²⁶Na in Elliott's model with Majorana exchange, spin–orbit coupling and pairing: Casimir bounds

²⁶Na is modelled as three protons and seven neutrons in the sd shell, a finite basis of six oscillator orbitals, outside ¹⁶O. In MeV,
H = −0.02 Q·Q − M − 2 Σl·s − 0.2 P,
where Q = Σ √(16π/5) r²Y₂ is Elliott's quadrupole operator within the shell (oscillator length 1), M sums the exchange of positions over all pairs, Σl·s is the spin–orbit coupling, and P is isovector pairing, which has the eigenvalue 6 on one fully coherent L = S = 0 pair. Bound the ground-state energy E.

Bounds are rounded outwards (lower ones down, upper ones up). Gaps come from the printed numbers.

E is at least the sum of the terms' separate minima, which group theory bounds. Q·Q = 4C − 3L(L + 1) ≤ 4C, with the SU(3) Casimir C = λ² + μ² + λμ + 3λ + 3μ. The orbital symmetry is a Young diagram of 10 boxes, with at most four columns (for the four spin–isospin states), the first two holding at least 7. Its greatest C comes from giving its rows to orbitals (n_z, n_x, n_y) in an extreme order, with λ = Σ(n_z − n_x) and μ = Σ(n_x − n_y). For [4 3 2 1],
4·(2,0,0) + 3·(1,1,0) + 2·(1,0,1) + (0,2,0) = (13, 5, 2), so (λ, μ) = (8, 3) and C = 130.
Another order gives 4·(2,0,0) + 3·(1,1,0) + 2·(0,2,0) + (1,0,1) = (12, 7, 1), so (λ, μ) = (5, 6) and C = 124.
M is fixed by the diagram, as pairs in a row minus pairs in a column: 10 − 10 = 0.
The best eight of the 13 diagrams are:
diagram | quanta | (λ, μ) | C | M | −0.08 C − M
[4 3 2 1] | (13, 5, 2) | (8, 3) | 130 | 0 | −10.4
[4 3 1 1 1] | 4·(2,0,0) + 3·(1,1,0) + (1,0,1) + (0,2,0) + (0,1,1) = (12, 6, 2) | (6, 4) | 106 | −3 | −5.48
[4 2 2 2] | 4·(2,0,0) + 2·(1,1,0) + 2·(1,0,1) + 2·(0,2,0) = (12, 6, 2) | (6, 4) | 106 | −3 | −5.48
[3 3 3 1] | 3·(2,0,0) + 3·(1,1,0) + 3·(0,2,0) + (1,0,1) = (10, 9, 1) | (1, 8) | 100 | −3 | −5
[4 2 2 1 1] | 4·(2,0,0) + 2·(1,1,0) + 2·(1,0,1) + (0,2,0) + (0,1,1) = (12, 5, 3) | (7, 2) | 94 | −5 | −2.52
[3 3 2 2] | 3·(2,0,0) + 3·(1,1,0) + 2·(1,0,1) + 2·(0,2,0) = (11, 7, 2) | (4, 5) | 88 | −5 | −2.04
[3 3 2 1 1] | 3·(2,0,0) + 3·(1,1,0) + 2·(0,2,0) + (1,0,1) + (0,1,1) = (10, 8, 2) | (2, 6) | 76 | −7 | 0.92
[4 2 1 1 1 1] | 4·(2,0,0) + 2·(1,1,0) + (1,0,1) + (0,2,0) + (0,1,1) + (0,0,2) = (11, 5, 4) | (6, 1) | 64 | −9 | 3.88

Next, l·s is 1 in d5/2, 0 in s1/2 and −3/2 in d3/2. Filling in that order with protons and with neutrons, Σl·s ≤ [3·1] + [6·1 + 1·0] = 9. The SO(5) quasi-spin Casimir gives P = (10 − v)(20 − v)/8 + [t(t + 1) − T(T + 1)]/2, when v nucleons of isospin t are unpaired. For T ≥ 2, its greatest values are 19 at (v, t, T) = (0, 0, 3), 16 at (2, 1, 2), 15 at (2, 0, 2), 13 at (2, 1, 3) and 12 at (4, 2, 2). Together, E ≥ −10.4 − 2·9 − 0.2·19 = −32.2 MeV.

The density-matrix conditions DQG (⟨O†O⟩ ≥ 0 for O quadratic in the nucleon operators) and T1, T2 (⟨O†O + OO†⟩ ≥ 0 for cubic O), averaged over isospin with ⟨T²⟩ ≥ 6, treat the terms together. The caps Q·Q ≤ 520, M ≤ 0, Σl·s ≤ 9 and P ≤ 19 can be added to them. Gaps to the best upper bound are shares of the quadrupole energy's cap, 10.4 MeV, and the relaxations' means are uncertified.
method | bound | gap | ⟨Q·Q⟩ | ⟨M⟩ | ⟨Σl·s⟩ | ⟨P⟩ | time
separate minima | ≥ −32.20 | 119% | – | – | – | – | –
DQG | ≥ −28.67 | 85% | 728.99 | 3.23 | 3.46 | 19.69 | 60 ms
DQG, caps | ≥ −26.56 | 64% | 520.00 | 0.00 | 6.40 | 16.79 | 70 ms
DQG, T1, T2 | ≥ −24.78 | 47% | 432.86 | 0.93 | 6.23 | 13.67 | 0.7 s
DQG, T1, T2, caps | ≥ −24.55 | 45% | 391.10 | 0.00 | 7.00 | 13.64 | 0.7 s
Hartree–Fock | ≤ −18.14 | – | 254.85 | −2.37 | 7.16 | 5.43 | 0.1 s
diagonalization | ≤ −19.86 | – | 289.89 | −1.55 | 7.10 | 7.10 | 2 s

The DQG optimum exceeds Q·Q's cap by 208.99, M's cap by 3.23 and P's cap by 0.69. Adding one cap alone raises its bound to −27.87 for Q·Q, −26.57 for M and −28.63 for P, and the other changes nothing to these digits. With T1 and T2, the optimum exceeds M's cap by 0.93. Bounding only the mean of T² admits states of lower isospin, for which these caps needn't hold. In the best trial state, the terms fall short of their caps by 0.02·(520 − 289.89) ≈ 4.60 MeV (Q·Q), 1·(0 − (−1.55)) ≈ 1.55 MeV (M), 2·(9 − 7.10) ≈ 3.80 MeV (Σl·s) and 0.2·(19 − 7.10) ≈ 2.38 MeV (P). In all, −24.55 ≤ E ≤ −19.86 MeV, with the lower bound from the row for DQG, T1, T2 and caps, whose own certificate isn't printed.